Relaxation rate of a facilitated spin chain with additive rates

In equilibrium the sites of an infinite chain independently hold 0 or 1, with probabilities 1/2 and 1/2. Site i is redrawn at a rate equal to the number of the sets {i − 1, i + 2}, {i − 1, i + 3} and {i + 1, i + 2, i + 3} that hold only 1's. Bound the generator's gap Δ.

All bounds are rounded outwards (lower ones down, upper ones up). The percentage after “at least” comes from the printed bounds, and is rounded down.

Minus the generator is H = Σhᵢ, where hᵢ = g(1 − average over site i), and the rate g depends on the context, which is written with a dot for that site. A site with 111 on its right is always mobile, so that string can spread to free any site, and only constants are invariant.

On 2 free sites (in parentheses) between fixed ones, the slowest blocks of H are
0(00,01,10,11)111: [[1,−1,0,0], [−1,2,0,−1], [0,0,3,−3], [0,−1,−3,4]]/2, characteristic polynomial x(2x³ − 10x² + 12x − 3), eigenvalues 0, 0.340, 1.32, 3.34
0(01,10,11)110: [[1,0,−1], [0,1,−1], [−1,−1,2]]/2, eigenvalues 0, 1/2, 3/2
0(10,11)001 (and 5 more with this spectrum): [[1,−1], [−1,1]]/2, eigenvalues 0, 1
1(00,01,10,11)010 (and 1 more with this spectrum): [[1,0,−1,0], [0,1,0,−1], [−1,0,2,−1], [0,−1,−1,2]]/2, characteristic polynomial x(x − 1)(2x² − 4x + 1), eigenvalues 0, (2 − √2)/2, 1, (2 + √2)/2
1(00,01,10,11)011: [[1,0,−1,0], [0,1,0,−1], [−1,0,3,−2], [0,−1,−2,3]]/2, characteristic polynomial x(x − 1)(x² − 3x + 1), eigenvalues 0, (3 − √5)/2, 1, (3 + √5)/2
1(00,01,10,11)110: [[2,0,−2,0], [0,3,0,−3], [−2,0,3,−1], [0,−3,−1,4]]/2, characteristic polynomial x(4x³ − 24x² + 39x − 12), eigenvalues 0, 0.399, 2.23, 3.37

On 3 free sites, the slowest blocks of H are
0(000,001,010,011,100,101,110,111)111: [[1,−1,0,0,0,0,0,0], [−1,2,0,−1,0,0,0,0], [0,0,3,−3,0,0,0,0], [0,−1,−3,5,0,0,0,−1], [0,0,0,0,3,−1,−2,0], [0,0,0,0,−1,4,0,−3], [0,0,0,0,−2,0,5,−3], [0,0,0,−1,0,−3,−3,7]]/2, characteristic polynomial x(16x⁷ − 240x⁶ + 1384x⁵ − 3920x⁴ + 5754x³ − 4194x² + 1290x − 117), eigenvalues 0, 0.151, 0.459, 1.32, 1.68, …
1(000,001,010,011,100,101,110,111)101: [[1,0,0,0,−1,0,0,0], [0,2,0,0,0,−2,0,0], [0,0,2,−1,0,0,−1,0], [0,0,−1,4,0,0,0,−3], [−1,0,0,0,2,0,−1,0], [0,−2,0,0,0,3,0,−1], [0,0,−1,0,−1,0,3,−1], [0,0,0,−3,0,−1,−1,5]]/2, characteristic polynomial x(32x⁷ − 352x⁶ + 1496x⁵ − 3160x⁴ + 3514x³ − 1984x² + 493x − 40), eigenvalues 0, 0.153, 0.350, 1.06, 1.24, …

Upper bounds. A test function Σₓe^(ikx)uₓ gives Δ ≤ f/S, its Dirichlet form over its variance, per site. Below, [w] is 1 where the string w occurs and 0 elsewhere. For u = [000000] at k = 0, f sums probability × rate × |change|² over one direction of each move that contributes: 00000(1→0)111 1/512 × 1/2 × 1. S is the Fourier sum of the covariances at all distances. The best few distinct bounds from each length of string, with k the best multiple of π/2 or π/3 for each u:
u | mean | covariance at distance 0, 1, … | k | S | f | Δ ≤
[0] | 1/2 | 1/4 | 0 | 1/4 | 5/32 | 5/8
[00] | 1/4 | 3/16, 1/16 | 0 | 5/16 | 5/64 | 1/4
[01] | 1/4 | 3/16, −1/16 | π | 5/16 | 9/64 | 9/20
[000] | 1/8 | 7/64, 3/64, 1/64 | 0 | 15/64 | 3/128 | 1/10
[001] | 1/8 | 7/64, −1/64, −1/64 | π/2 | 9/64 | 9/128 | 1/2
[0000] | 1/16 | 15/256, 7/256, 3/256, 1/256 | 0 | 37/256 | 1/256 | 1/37
[00000] | 1/32 | 31/1024, 15/1024, 7/1024, 3/1024, … | 0 | 83/1024 | 1/512 | 2/83
[000000] | 1/64 | 63/4096, 31/4096, 15/4096, 7/4096, … | 0 | 177/4096 | 1/1024 | 4/177
Optimizing u on 2, 3, 7, 9 sites (2, 4, 64, 256 parameters, 0.4 s) gives Δ ≤ 0.239, 0.0947, 0.0166, 0.0138 at k = 0.

Lower bounds. Let εₘ be the least nonzero level of m consecutive terms with the worst fixed boundary. Terms more than 3 apart commute, so their products are ≥ 0, and ‖h‖ ≤ 3. Squaring the block and adding its translates, as Knabe did, then gives Δ ≥ (mεₘ − 3² × 3)/(m − 3), which no length below makes positive. More flexibly, a semidefinite program makes Σᵢⱼhᵢhⱼ/(m − |i − j|) − γΣhᵢ/m + Y⊗1 − 1⊗Y ≥ 0 on the block, where Y acts on the excited states of m − 1 terms, within each class of strings that they connect. Over all translates Y cancels and only distant products are missing, so H² ≥ γH and Δ ≥ γ.
m | largest matrix | εₘ ≥ | that boundary | unknowns in Y | γ | seconds
4 | 16 | 0.0726 | 0…111 | 231 | fails (≈ −0.51) | 0.1
5 | 32 | 0.0440 | 0…111 | 1086 | fails (≈ −0.20) | 0.7
6 | 64 | 0.0315 | 0…111 | 4672 | fails (≈ −0.084) | 25
7 | 128 | 0.0248 | 0…111 | – | not run | 0.1
8 | 256 | 0.0206 | 0…111 | – | not run | 0.4

So Δ ≤ 0.0138, and none of these lower bounds is positive. The level ε₈ exceeds Δ by at least 49%.